Weighted clusters for the transverse-field Ising ferromagnet on the bilayer triakis triangular lattice, J = (−1, −1, −1, −1), h = 4

Spins 1/2 with Pauli matrices X, Y, Z sit on the infinite bilayer triakis triangular lattice. Its 2D cell has six sites (A1, A2, B1 to B4), and A1(1,0) is A1 shifted by (1,0) cells. Each cell's 21 bonds form four symmetry classes:
class 1, J₁ = −1: A1–A1(1,0), A1–A1(0,1), A1–A1(1,−1), A2–A2(1,0), A2–A2(0,1), A2–A2(1,−1) (in a layer, making separate nets)
class 2, J₂ = −1: A1–B1, A1–B1(0,−1), A1–B1(1,−1), A1–B3, A1–B3(−1,0), A1–B3(0,−1), A2–B2, A2–B2(0,−1), A2–B2(1,−1), A2–B4, A2–B4(−1,0), A2–B4(0,−1) (in a layer, making separate nets)
class 3, J₃ = −1: A1–A2 (rungs, making dimers)
class 4, J₄ = −1: B1–B2, B3–B4 (rungs, making dimers)
H = Σ J ZᵢZⱼ − h Σ Xᵢ counts each bond once, with h = 4. Bound the ground-state energy per site, e.

Bounds are rounded outwards (lower ones down, upper ones up). Gaps and percentages come from the printed numbers.

Let z₁, z₂, z₃, z₄ be the means of ⟨ZZ⟩ over each class and x(A), x(B) those of ⟨X⟩ over each letter's sites. Then e = −z₁ − 2z₂ − (1/6)z₃ − (1/3)z₄ − (4/3)x(A) − (8/3)x(B). A site's X term anticommutes with its half of its bonds, of norm 6.5 at an A site and 2 at a B site. Their squares add, so e ≥ −(1/3)√(4² + 6.5²) − (2/3)√(4² + 2²) ≥ −5.5255.

Any state bounds e from above. These repeat a unit along the given cell vectors, perhaps with commuting or disjoint gates on top, so that interval arithmetic can evaluate them on the infinite lattice.
optimized unit | repeated by | e ≤
six unentangled spins | (1,0) (0,1) | −4.8756
six spins with 21 commuting gates exp(−iθSᶻSᶻ), one a bond, in local axes | (1,0) (0,1) | −4.8869
one 16-site and one 2-site cluster | (1,0) (1,−3) | −4.8840
two 12-site clusters joined by four 4-site and four 2-site gates | (2,−2) (1,1) | −4.8861

For Anderson's cluster bound, spread one cell's total couplings, −6 for z₁, −12 for z₂, −1 for z₃, −2 for z₄, −8 for x(A) and −16 for x(B), over the matching terms in a cluster, to make an operator W. Averaged over its symmetry copies, ⟨W⟩ = 6e in the ground state, so e ≥ λ/6 for its lowest eigenvalue λ. The weights can be tuned, and other terms added with weights that cancel over equivalent places, since neither changes that average. These are five of 32 clusters tried with tuned weights, each the best trade-off of bound and simplicity in its size range, except III, picked as a weaker contrast:
I, B1 with its four neighbours and two further sites: B1, A1, B2, A1(0,1), A1(−1,1), A2(0,1), A2(−1,1)
II, a class-4 bond with its six neighbours: B1, B2, A1, A2, A1(0,1), A2(0,1), A1(−1,1), A2(−1,1)
III, a square with four of its 36 neighbours: A1, A2, A2(1,0), A1(1,0), B3, B4, B1(1,−1), B2(1,−1)
IV, B1 with its four neighbours and six further sites: B1, B2, A1, A1(0,1), A1(−1,1), A2, A2(0,1), A2(−1,1), A1(1,0), A1(−1,0), A1(−1,2)
V, a square with ten of its 22 neighbours: A1, A2, B2, B1, B3(0,−1), B4(0,−1), A1(0,1), A2(0,1), A1(−1,1), A2(−1,1), A1(0,−1), A2(0,−1), A1(1,−1), A2(1,−1)

The table has certified lower bounds on e, with the number of free weights in brackets. The gap is from a row's best bound to the best trial state's energy, relative to that energy's magnitude, 4.8869.
cluster | sites | bonds by class | equal weights | tuned weights | added pair terms | added three-site terms | gap | seconds
I | 7 | 4+5+2+1 | −4.9502 | −4.9154 (7) | −4.9132 (24) | −4.9124 (113) | 0.52% | 1
II | 8 | 6+6+3+1 | −4.9104 | none free | none free | none free | 0.48% | 0.1
III | 8 | 2+8+2+2 | −4.9455 | none free | none free | none free | 1.2% | 0.2
IV | 11 | 12+6+3+1 | −4.9544 | −4.8993 (6) | −4.8961 (18) | −4.8953 (99) | 0.17% | 39
V | 14 | 12+12+5+2 | −4.9132 | −4.8961 (4) | −4.8942 (16) | not run | 0.15% | 18
On V, tuned weights close 65% of the gap from −4.9132 and added pair terms 7.2%. The 7 sites of I beat the 8 of III by 0.0331.

Number the sites of II from 1 to 8. Equal weights put −1 for z₁ on 3–5, 3–7, 4–6, 4–8, 5–7, 6–8; −2 for z₂ on 1–3, 1–5, 1–7, 2–4, 2–6, 2–8; −1/3 for z₃ on 3–4, 5–6, 7–8; −2 for z₄ on 1–2; −4/3 for x(A) on 3, 4, 5, 6, 7, 8; −8 for x(B) on 1, 2. Interval Cholesky factorization proves W ≥ −29.4621, so e ≥ −4.9104.

The best lower bound is the table's entry for V with added pair terms, whose certificate isn't printed. So −4.8942 ≤ e ≤ −4.8869, which is 0.0113 to 0.0186 below the unentangled state's −4.8756. Quantum Monte Carlo on 864 sites at temperature 1/10 gives an uncertified −4.8883 ± 0.0013.
uncertified mean | optimum of cluster V | best trial state | difference × coefficient in e
z₁ | 0.8519 | 0.8632 | −0.0113
z₂ | 0.6003 | 0.6030 | −0.0054
z₃ | 0.8489 | 0.8631 | −0.0024
z₄ | 0.4431 | 0.4505 | −0.0025
x(A) | 0.3834 | 0.3679 | 0.0207
x(B) | 0.7654 | 0.7624 | 0.0080
The last column adds up to 0.0071, which differs from cluster V's gap of 0.0073 owing to rounding.

Retuning cluster IV, without added terms, at other values of h gives these bounds, beside some of its uncertified means:
h | e ≥ | x(A) | x(B)
1 | −3.5956 | 0.08 | 0.25
2 | −3.8751 | 0.17 | 0.47
3 | −4.3183 | 0.27 | 0.64
5 | −5.5980 | 0.55 | 0.86
6 | −6.4056 | 0.74 | 0.92
8 | −8.2375 | 0.92 | 0.97
Used as a trial state at another h, the original ground state has energy e + (−(1/3)x(A) − (2/3)x(B))(h − 4), which can't be below that row's bound. Since e ≤ −4.8869, h = 5 gives (1/3)x(A) + (2/3)x(B) ≤ (−5.5980 + 4.8869)/(−1) ≤ 0.712 and h = 3 gives (1/3)x(A) + (2/3)x(B) ≥ (−4.3183 + 4.8869)/1 ≥ 0.568.